Quantum bond vibrations in a C₁₃H₁₁⁺ skeleton with two six-membered rings

In a Su–Schrieffer–Heeger model without Coulomb terms, 12 π electrons in all, each of spin ½, move on 13 carbon atoms, bonded along 1–2–3–4–5–6–7–8–9–10, 3–13–12–11–5, 4–9. The one-electron matrix h has −t on each of the 14 bonds, and each t is the coordinate of its own untruncated oscillator, with the potential (t − 1)²/κ and the quantum ω. In units of an unstrained bond's hopping, κ = 0.4 and ω = 0.1. Enclose the ground energy E, counted from the free oscillators' zero-point energy.

Bounds are rounded outwards (lower ones down, upper ones up), and both terms of a bond's energy are rounded so as to lower it. The tables' gaps come from the printed numbers.

At t = 1, det(x + h) = x(x − 1)(x + 1)(x¹⁰ − 13x⁸ + 59x⁶ − 115x⁴ + 91x² − 20). The occupied Hückel levels are −2.406, −1.771, −1.553, −1.148, −1.000, −0.589, which before rounding give −16.933. A Lewis structure that doubles 1–2, 3–13, 5–6, 7–8, 9–10, 11–12, at t = 1.4, gives E ≤ −6·2.4 = −14.4.

At any geometry the electrons' energy is at least −tr|X| − μ, with X = h − μ, and tr|X| ≤ tr(A + XA⁻¹X)/2 for every matrix A > 0. That is quadratic in the t's, so H lies above a set of softened harmonic oscillators. For μ = 0 and a diagonal A, each atom adds −A/2. A bond gains −ct², with c the mean of 1/A on its two atoms, and its ground energy is −c/(1 − κc) + (ω/2)(√(1 − κc) − 1).
A = 1.9, as in McClelland's bound, gives E ≥ −13·0.95 − 14(0.6667 + 0.0056) = −21.7622. Better, take A = 1.3 on the two atoms with one bond, 1.8 on the seven atoms with two bonds and 2.2 on the four atoms with three bonds:
one bond of type 1–2: c = 155/234, 1 − κc = 86/117, energy −0.9012 − 0.0072
one bond of type 1–3: c = 175/286, 1 − κc = 108/143, energy −0.8102 − 0.0066
four bonds of type 2–2: c = 5/9, 1 − κc = 7/9, energy −0.7143 − 0.006
five bonds of type 2–3: c = 50/99, 1 − κc = 79/99, energy −0.633 − 0.0054
three bonds of type 3–3: c = 5/11, 1 − κc = 9/11, energy −0.5556 − 0.0048
So E ≥ −(2·1.3 + 7·1.8 + 4·2.2)/2 − 1·0.9084 − 1·0.8168 − 4·0.7203 − 5·0.6384 − 3·0.5604 = −21.4796.

From above, relaxing the bonds to t = 1 + κp, with p the bond order, moves the levels to −2.94, −2.21, −1.92, −1.47, −1.25, −0.81, at an elastic cost of 2.143. From the unrounded levels, that determinant gives E ≤ −19.068, and mixing in states with one phonon and one electron–hole pair gives E ≤ −19.098 (20 ms). The unrounded levels' HOMO–LUMO gap goes from 0.589 to 0.809. The tables give upper minus lower bound relative to the upper bound's gain over Hückel, here 2.165. The choice A = |X|, with μ at the Fermi level, makes the inequality exact at one geometry. At the relaxed one its diagonal is 1.27, 1.70, 1.93, 1.87, 1.98, 1.58, 1.70, 1.57, 2.02, 1.08, 1.60, 1.70, 1.61. The first two rows are worked above, and each later bound is a separate certificate with a full matrix A.
A | E ≥ | gap
a number | −21.7622 | 123%
by number of bonds | −21.4796 | 110%
|X| with every t ≈ 1.24 | −19.265 | 7.7%
|X| at the relaxed geometry | −19.201 | 4.8%
optimized (30 ms) | −19.198 | 4.6%

At the relaxed geometry the comparison potential touches the true one and is convex, so for classical nuclei that geometry is the global minimum (to 10⁻⁶ in energy). The optimized A leaves frequencies of 0.68, 0.75, 0.76, 0.77, 0.78, 0.81, 0.82, 0.83, 0.85, 0.87, 0.87, 0.89, 0.89, 0.90 times ω. Against the determinant it loses 0.130, 1.6% of that in the potential's minimum and 98.4% in zero-point energy, while the phonon admixture gains 0.030. Uncertified:
bonds | Hückel p | relaxed t | mean t in the lower bound
1–2 | 0.90 | 1.37 | 1.37
2–3 | 0.42 | 1.15 | 1.15
3–4 | 0.55 | 1.23 | 1.22
3–13 | 0.63 | 1.26 | 1.25
4–5 | 0.54 | 1.22 | 1.22
4–9 | 0.44 | 1.17 | 1.17
5–6 | 0.54 | 1.21 | 1.21
5–11 | 0.55 | 1.22 | 1.22
6–7 | 0.67 | 1.27 | 1.26
7–8 | 0.67 | 1.27 | 1.27
8–9 | 0.53 | 1.21 | 1.20
9–10 | 0.68 | 1.28 | 1.28
11–12 | 0.70 | 1.28 | 1.28
12–13 | 0.64 | 1.25 | 1.25

one change | range of relaxed t | E ≥, relaxed A | E ≥, optimized A | E ≤ | gap
ω = 0.03 | as above | −19.108 | −19.108 | −19.077 | 1.4%
ω = 0.3 | as above | −19.465 | −19.446 | −19.150 | 13%
ω = 0.5 | as above | −19.729 | −19.682 | −19.194 | 22%
ω = 1 | as above | −20.389 | −20.237 | −19.280 | 41%
κ = 0.1 | 1.04 to 1.09 | −17.502 | −17.502 | −17.473 | 5.4%
κ = 0.2 | 1.08 to 1.18 | −18.069 | −18.068 | −18.015 | 4.9%
κ = 0.3 | 1.12 to 1.28 | −18.635 | −18.634 | −18.556 | 4.8%
κ = 1.2 | 1.36 to 2.14 | unstable | −23.707 | −23.448 | 4.0%
κ = 1.5 | 1.42 to 2.44 | unstable | −25.408 | −25.089 | 3.9%